Bounds on ground-state correlations in the extended Hubbard model on the chain at n = 3/4

Spin-½ electrons move on an infinite one-dimensional lattice. The bonds are j–(j+1). Each site has two bonds.

  H = Σ_bonds [−t T_ij + V n_i n_j] + Σ_sites U d_i,

with T_ij = Σ_σ (c†_iσ c_jσ + h.c.), n_i = n_i↑ + n_i↓ and d_i = n_i↑ n_i↓. Here t = 1, V = 1 and U = 6. There are n = 3/4 electrons per site, and e is the ground-state energy per site. What can be proved about ⟨d_0⟩ and ⟨T_01⟩ and about other local means, in any ground state averaged over the translations and point symmetries of H?

Bounds and proved ranges are rounded outwards (lower ends down, upper ends up), and a tiny safety margin can shift even round values. Percentages and ratios come from the printed numbers.

Averaging also over spin rotations changes none of the means bounded here. The state's expectation values (moments) have the given density, and obey four more kinds of constraint. Minimizing and maximizing a mean over all symmetric moments that do so is a semidefinite program, whose dual certifies the range.

Positivity: ⟨O†O⟩ ≥ 0 for every O on one bond, and for all linear combinations of the following. Operators are taken from windows: those of radius 0 to 7, counted in bonds, around the site 0 hold 1, 3, 5, 7, 9, 11, 13 and 15 sites. The largest supplies c_i; b_i. That of radius 4 supplies S_i; {n_i, n_i²}; c_i c_i; c†_i c_j; c_i c_j; ñ_i c_j; S_i c_j; c†_i c_j c_j; S_i S_j; S_i c_l; ñ_i c_l. Here a pair i, j is a bond; l is two bonds from i; ñ_i = n_i − 1; b_iσ = (2n_i,−σ − 1)c_iσ; S is the spin. Adjoints and all spin components are included. Positivity is also imposed for all O on the sites 0 1 2. These involve 759 moments and give e ≥ −0.2900.

Energy: a ground state lies below every trial state. Uncorrelated sites, filled at random so as to minimize just the on-site terms, have energy 0.5625. A Hartree–Fock state in a tripled cell (local spins up to 0.28, hardly any net spin) gives e ≤ −0.0675. Matrix-product states of bond dimension 16, 40 and 100 give e ≤ −0.2439, −0.2483 and −0.2490. So the moments' energy is held below −0.2490.

Stationarity: ⟨[H, O]⟩ = 0 for every number-conserving O. A search among O of low degree gave seven independent equations with no new moments, raising the bound to −0.2896.

Stability: the state is a ground state of H − μN for some chemical potential μ, so ⟨O†[H − μN, O]⟩ ≥ 0. This is imposed for linear combinations of one-site operators from the window of radius 4. Since μ is unknown, they have to conserve N. For Hermitian O it is the sum rule ⟨[O, [H, O]]⟩ ≥ 0, and with X_ij = Σ_σ (c†_iσ c_jσ + h.c.) n_i,−σ:
  O = d_0 gives 2⟨X_01⟩ ≥ 0;
  O = n_0 gives 2⟨T_01⟩ ≥ 0.

The table has the proved ranges as constraints are added, and then as some are weakened again.
constraints | ⟨d_0⟩ | ⟨T_01⟩ | seconds
single bonds and energy | 0.0045 to 0.1706 | 0.767 to 1.501 | <0.1
positivity and energy | 0.0170 to 0.0724 | 0.827 to 1.096 | 5
+ stationarity | 0.0323 to 0.0557 | 0.896 to 1.029 | 5
+ stability | 0.0323 to 0.0557 | 0.896 to 1.029 | 4
all four, with the mean-field ceiling −0.0675 | 0.0104 to 0.0879 | 0.616 to 1.043 | 5
no energy ceiling | 0.0000 to 0.3751 | −0.001 to 1.043 | 4
no energy ceiling and no stability | 0.0000 to 0.3751 | −0.998 to 1.043 | 5
For ⟨d_0⟩, stationarity narrows the range by 58%. With no ceiling it is 16 times as wide. For ⟨T_01⟩, stationarity narrows the range by 51%. With no ceiling it is 7.8 times as wide, and there stability cuts 49% of the range.

With all constraints, and P_ij = c†_i↑ c†_i↓ c_j↓ c_j↑ + h.c., the proved ranges are these, beside uncertified values.
mean | bonds apart | proved range | best trial state | mean field
⟨d_0⟩ | 0 | 0.0323 to 0.0557 | 0.0435 | 0.0630
⟨T_01⟩ | 1 | 0.896 to 1.029 | 0.968 | 0.888
⟨T_02⟩ | 2 | 0.167 to 0.442 | 0.340 | 0.275
⟨T_03⟩ | 3 | −0.309 to 0.064 | −0.119 | −0.150
⟨T_04⟩ | 4 | −0.404 to 0.141 | −0.208 | −0.114
⟨S_0·S_1⟩ | 1 | −0.238 to −0.137 | −0.204 | −0.107
⟨S_0·S_2⟩ | 2 | −0.160 to 0.047 | −0.026 | −0.044
⟨S_0·S_3⟩ | 3 | −0.221 to 0.234 | 0.023 | 0.076
⟨S_0·S_4⟩ | 4 | −0.283 to 0.250 | −0.035 | −0.040
⟨n_0 n_1⟩ | 1 | 0.417 to 0.479 | 0.458 | 0.442
⟨n_0 n_2⟩ | 2 | 0.493 to 0.608 | 0.550 | 0.546
⟨n_0 n_3⟩ | 3 | 0.462 to 0.654 | 0.557 | 0.556
⟨n_0 n_4⟩ | 4 | 0.444 to 0.677 | 0.559 | 0.560
⟨P_01⟩ | 1 | 0.031 to 0.069 | 0.050 | 0.076
⟨P_02⟩ | 2 | −0.030 to 0.042 | 0.004 | 0.013
⟨P_03⟩ | 3 | −0.054 to 0.050 | −0.002 | 0.001

The sign of the spin correlation is antiferromagnetic for ⟨S_0·S_1⟩, and left open for ⟨S_0·S_2⟩, ⟨S_0·S_3⟩ and ⟨S_0·S_4⟩. The ranges exclude the mean-field value of ⟨d_0⟩, ⟨T_01⟩, ⟨S_0·S_1⟩ and ⟨P_01⟩. The energy itself is known to 5.0% of the 0.8115 gained over the uncorrelated sites: −0.2896 ≤ e ≤ −0.2490.